Jaynes–Cummings–Hubbard model on the diamond lattice at filling 1

Each site of the infinite diamond lattice holds any number of photons a, and one two-level atom with lowering operator σ, so that n = a†a + σ†σ counts excitations. A site has 4 neighbours.
H = −Σ_⟨ij⟩ K_ij + Σ u_i, with K_ij = a_i†a_j + h.c. and u = −40(a†σ + σ†a).
Bound e, the lowest energy per site at mean density ⟨n⟩ = 1.

Bounds and percentage ranges are rounded outwards (lower ends down, upper ends up). Gaps and other percentages come from the printed numbers.

Anderson's bound writes H as a sum of overlapping cluster Hamiltonians h, each at least its lowest level. A chemical potential handles the density: replacing u by v = u + 23n shifts e by 23. Each h conserves N = Σ n, so small N can be diagonalized (levels at or near the minimum are rounded down, to certified floors). For the tail of large N, h is bounded by a sum of one-site floors, since ±K_ij ≤ n_i + n_j, and a tangent to the lower polariton, −40√n, gives u ≥ −30 − (40/3)n.
A bond has h = −K₁₂ + ¼(v₁ + v₂). On |σ, σ⟩, |a, σ⟩, |a, a⟩, |aσ, 0⟩, |a², 0⟩ (symmetrized) it is [23/2, −10√2, 0, 0, 0; −10√2, 23/2, −10√2, −1, 0; 0, −10√2, 23/2, 0, −2; 0, −1, 0, 23/2, −10√2; 0, 0, −2, −10√2, 23/2]. For N = 0…4 the lowest levels are 0, −4.762, −8.7423, −8.507, −7.615. For whole n the floor is (17/12)n − 7.5 ≥ 1.4n − 7.5 on each end, so h ≥ 1.4N − 15, which is at least −8 from N = 5 on. So e ≥ −23 + 2 × (−8.7423) ≥ −40.485.

Trial states bound e from above. The best Gutzwiller product of one-site states that was found has n = 1. On-site energy −40 and hopping 0 give e ≤ −40.000. Products of clusters of 2 sites, holding 1/4 of the bonds, give −40.031. Those of 4 sites, holding 3/8 of the bonds, give −40.046. A pair gas starts from n = 1 everywhere, each site in its lowest state, with energy −40. Exciting a bond to the normalized first-order correction to its two sites costs Δ = 400/17, with matrix element τ = 1.213. Let ψ be the square root of a distribution that excites disjoint bonds with weight y² each, y = 0.051. As ψ ≥ 0 and no off-diagonal element of H is positive, other hops can be dropped, and a bond that is excited with probability w adds at most w(Δ − 2τ/y). The monomer–dimer recursion gives w ≥ 0.002554. With 2 bonds per site that adds at most −0.122, so e ≤ −40.122.

In the table, a cluster's bonds first have equal weights within a class, each with its share of its ends. Then each u, n and bond gets its own weight. The chemical potential is optimized for every entry. Sectors up to the listed N are certified one by one, on symmetric states, which hold the lowest level by Perron–Frobenius. A star is all the bonds at one site. An asterisk means that the tail's floor is reached, so a higher N could do better. Gaps from the reweighted bounds to −40.122 are relative to T = 0.243, the size of the retained hopping energy in the pair gas.
clusters | sites | N ≤ | states in the largest sector | e ≥ (equal) | e ≥ (reweighted) | gap | seconds
bonds | 2 | 18 | 37 | −40.485 | −40.485 | 149% | 0.08
pairs of adjacent bonds | 3 | 16 | 529 | −40.338 | −40.296 | 72% | 2
stars | 5 | 26 | 31857 | −40.212 | −40.168* | 19% | 22
hexagons | 6 | 15 | 35836 | −40.253 | −40.253 | 54% | 4

For the stars, leaving the weights of n or of u unoptimized gives −40.198 or −40.212. With all weights free, also making equivalent sites agree on every P(n) up to n = 4 gives −40.167. Thus −40.167 ≤ e ≤ −40.122, and the Gutzwiller bound is too high by 50% to 69% of T.

With the hopping scaled by s, using reweighted pairs of adjacent bonds:
s | e ≥ | Gutzwiller e ≤
1/4 | −40.017 | −40.000
1/2 | −40.069 | −40.000
3/4 | −40.161 (limited by the tail) | −40.000
5/4 | −40.476 | −40.000
3/2 | −40.705 | −40.000
2 | −41.304 | −40.210
As e is concave in s, the true hopping energy at s = 1 is at least (−40.705 + 40.122)/0.5 = −1.166 and at most (−40.122 + 40.017)/0.75 = −0.14.